Forces and potentials from energy bounds for ¹A₁ and ³A₁ in LiH₅⁶⁺ (centred pentagon, R = 1.5 bohr)

Two electrons move in the continuum around fixed nuclei: Li, H(2), H(3), H(4) and H(5) go round a regular pentagon, at a distance R from H(1) at its centre, where R = 1.5. In atomic units Ĥ = h₁ + h₂ + 1/r₁₂, with h = −∇²/2 − 1/r_H(1) − 3/r_Li − 1/r_H(2) − 1/r_H(3) − 1/r_H(4) − 1/r_H(5). Energies omit the nuclear repulsion, 4·1/1.5 + 3/1.5 + 3·1/1.7633 + 2·3/1.7633 + 3·1/2.8532 + 2·3/2.8532 ≈ 12.925. The point group is C2v, with H(1) at (0, 0, −0.38), Li at (0, 0, 1.13), H(2) at (0, 1.43, 0.09) and H(3) at (0, 0.88, −1.59) and the others placed by symmetry. In each of the sectors ¹A₁ (totally symmetric) and ³A₁, the levels are E₀ ≤ E₁ ≤ …, with each multiplet counted once. What does an enclosure of E₀ prove about the exact state?

Bounds are rounded outwards (lower ones and ρ down, upper ones up), and the factor 2λ + 2c − s is rounded up. Relative widths come from the printed numbers.

Certified lower bounds on the levels of h include −7.046 (1a₁), −4.765 (2a₁), −3.507 (3a₁) and −3.210 (4a₁). Their sums bound the levels of Ĥ, as the repulsion is positive. Bazley's projection, 1/r₁₂ ≥ (Q r₁₂ Q)⁻¹ with Q spanned by the pairs of 35 orbitals, restores part of it:

sector | some low configurations without repulsion | Bazley's E₀ ≥ | Bazley's E₁ ≥
¹A₁ | (1a₁)² −14.092, 1a₁ 2a₁ −11.811, 1a₁ 3a₁ −10.553 | −12.565 | −11.094
³A₁ | 1a₁ 2a₁ −11.811, 1a₁ 3a₁ −10.553, 1a₁ 4a₁ −10.256 | −11.202 | −10.053

A normalized ψ of K correlated Gaussians has λ = ⟨Ĥ⟩ and r = (Ĥ − λ)ψ. Even with half its kinetic energy, h is certified to stay above −13.9. So with T the electrons' kinetic energy and any s > 0, Ĥ + c ≥ (T + s)/2 for c = 27.8 + s/2. Given ρ ≤ E₁ and μ ≥ ⟨r|(Ĥ + c)⁻¹|r⟩, the weighted Temple inequality bounds λ − E₀ by ε = μ(ρ + c)/(ρ − λ). Where Bazley's bound on E₀ is closer, ε is the distance to that. The part χ of ψ orthogonal to the exact state lies above ρ and has ⟨χ|Ĥ − E₀|χ⟩ ≤ ε, so ‖χ‖² ≤ b = ε/(ρ − λ) and ⟨χ|T|χ⟩ ≤ τ = 2ε + (2λ + 2c − s)b. By hydrogen's inequality ⟨χ|1/r|χ⟩ ≤ ‖χ‖‖∇χ‖, its 1/r₁₂ is at most √(bτ), and its Σ1/r over both electrons twice that. For an operator A ≥ 0, √⟨A⟩ obeys the triangle inequality, so the exact mean lies between the two values (√⟨ψ|A|ψ⟩ ± √⟨χ|A|χ⟩)², once the larger is divided by 1 − b. Each step is rounded outwards, with μ covering the rounding of λ, and each ± has one more unit in its last digit for the rounding of the root before it.

¹A₁ has ρ = −11.094, s = 5 and c = 30.3. Some smaller bases give:

K | λ | μ | ε | b | τ | √(T in ψ) ± √τ | exact T
32 | −12.4212 | 0.00175 | 0.0254 | 0.0192 | 0.642 | 2.628 ± 0.803 | [3.3, 12.1]
64 | −12.42191 | 0.000235 | 0.00340 | 0.00257 | 0.0859 | 2.627 ± 0.295 | [5.4, 8.6]
128 | −12.422001 | 2.42×10⁻⁵ | 0.000350 | 0.000264 | 0.00883 | 2.6273 ± 0.0941 | [6.41, 7.41]

At K = 256 (130 s), λ = −12.4220093 and μ = 2.99×10⁻⁶. Rounding up, ε = 0.0000433, b = 0.0000433/1.3280093 = 3.27×10⁻⁵, τ = 2·0.0000433 + 30.76·3.27×10⁻⁵ = 0.00110 and √(bτ) = 0.000190.

A | mean in ψ | its root ± √(bound in χ) | exact mean | relative width
T | 6.90286 | 2.6273 ± 0.0333 | [6.72, 7.08] | 5.2%
1/r₁₂ | 1.47324 | 1.2138 ± 0.0139 | [1.439, 1.508] | 4.7%
Σ1/r_H(1) | 1.49653 | 1.2233 ± 0.0196 | [1.448, 1.545] | 6.5%
Σ1/r_Li | 5.14621 | 2.2685 ± 0.0196 | [5.05, 5.24] | 3.7%
Σ1/r_H(2) | 1.18788 | 1.0899 ± 0.0196 | [1.145, 1.232] | 7.3%
Σ1/r_H(3) | 0.74360 | 0.8623 ± 0.0196 | [0.710, 0.778] | 9.1%

³A₁ has ρ = −10.053, s = 10 and c = 32.8. Some smaller bases give:

K | λ | μ | ε | b | τ | √(T in ψ) ± √τ | exact T
32 | −11.1811 | 0.00425 | 0.0209 | 0.0186 | 0.661 | 2.414 ± 0.815 | [2.5, 10.7]
64 | −11.1830 | 0.000562 | 0.0114 | 0.0101 | 0.359 | 2.414 ± 0.601 | [3.2, 9.2]
128 | −11.18328 | 7.62×10⁻⁵ | 0.00154 | 0.00137 | 0.0487 | 2.414 ± 0.222 | [4.8, 7.0]

At K = 256 (130 s), λ = −11.183312 and μ = 9.58×10⁻⁶. Rounding up, ε = 0.000193, b = 0.000193/1.130312 = 0.000171, τ = 2·0.000193 + 33.24·0.000171 = 0.00608 and √(bτ) = 0.00102.

A | mean in ψ | its root ± √(bound in χ) | exact mean | relative width
T | 5.82678 | 2.4139 ± 0.0781 | [5.45, 6.22] | 13%
1/r₁₂ | 0.58815 | 0.7669 ± 0.0321 | [0.539, 0.639] | 17%
Σ1/r_H(1) | 2.02859 | 1.4243 ± 0.0453 | [1.90, 2.17] | 13%
Σ1/r_Li | 3.64763 | 1.9099 ± 0.0453 | [3.47, 3.83] | 9.9%
Σ1/r_H(2) | 1.25123 | 1.1186 ± 0.0453 | [1.15, 1.36] | 17%
Σ1/r_H(3) | 1.06215 | 1.0306 ± 0.0453 | [0.97, 1.16] | 18%

The total energy E is E₀ ∈ [λ − ε, λ] plus the centres' own [12.9249, 12.9250]. The virial theorem gives the force on a uniform stretch, −R dE/dR = E + ⟨T⟩:

state | E | E + ⟨T⟩ | dE/dR | the frame tends to
¹A₁ | [0.5028, 0.5030] | [7.2228, 7.5830] | [−5.06, −4.81] | expand
³A₁ | [1.7413, 1.7417] | [7.1913, 7.9617] | [−5.31, −4.79] | expand

The exact means are ordered (with overlapping ones in braces) as follows.
T: ³A₁ < ¹A₁
1/r₁₂: ³A₁ < ¹A₁
Σ1/r_H(1): ¹A₁ < ³A₁
Σ1/r_Li: ³A₁ < ¹A₁
Σ1/r_H(2): {¹A₁, ³A₁}
Σ1/r_H(3): ¹A₁ < ³A₁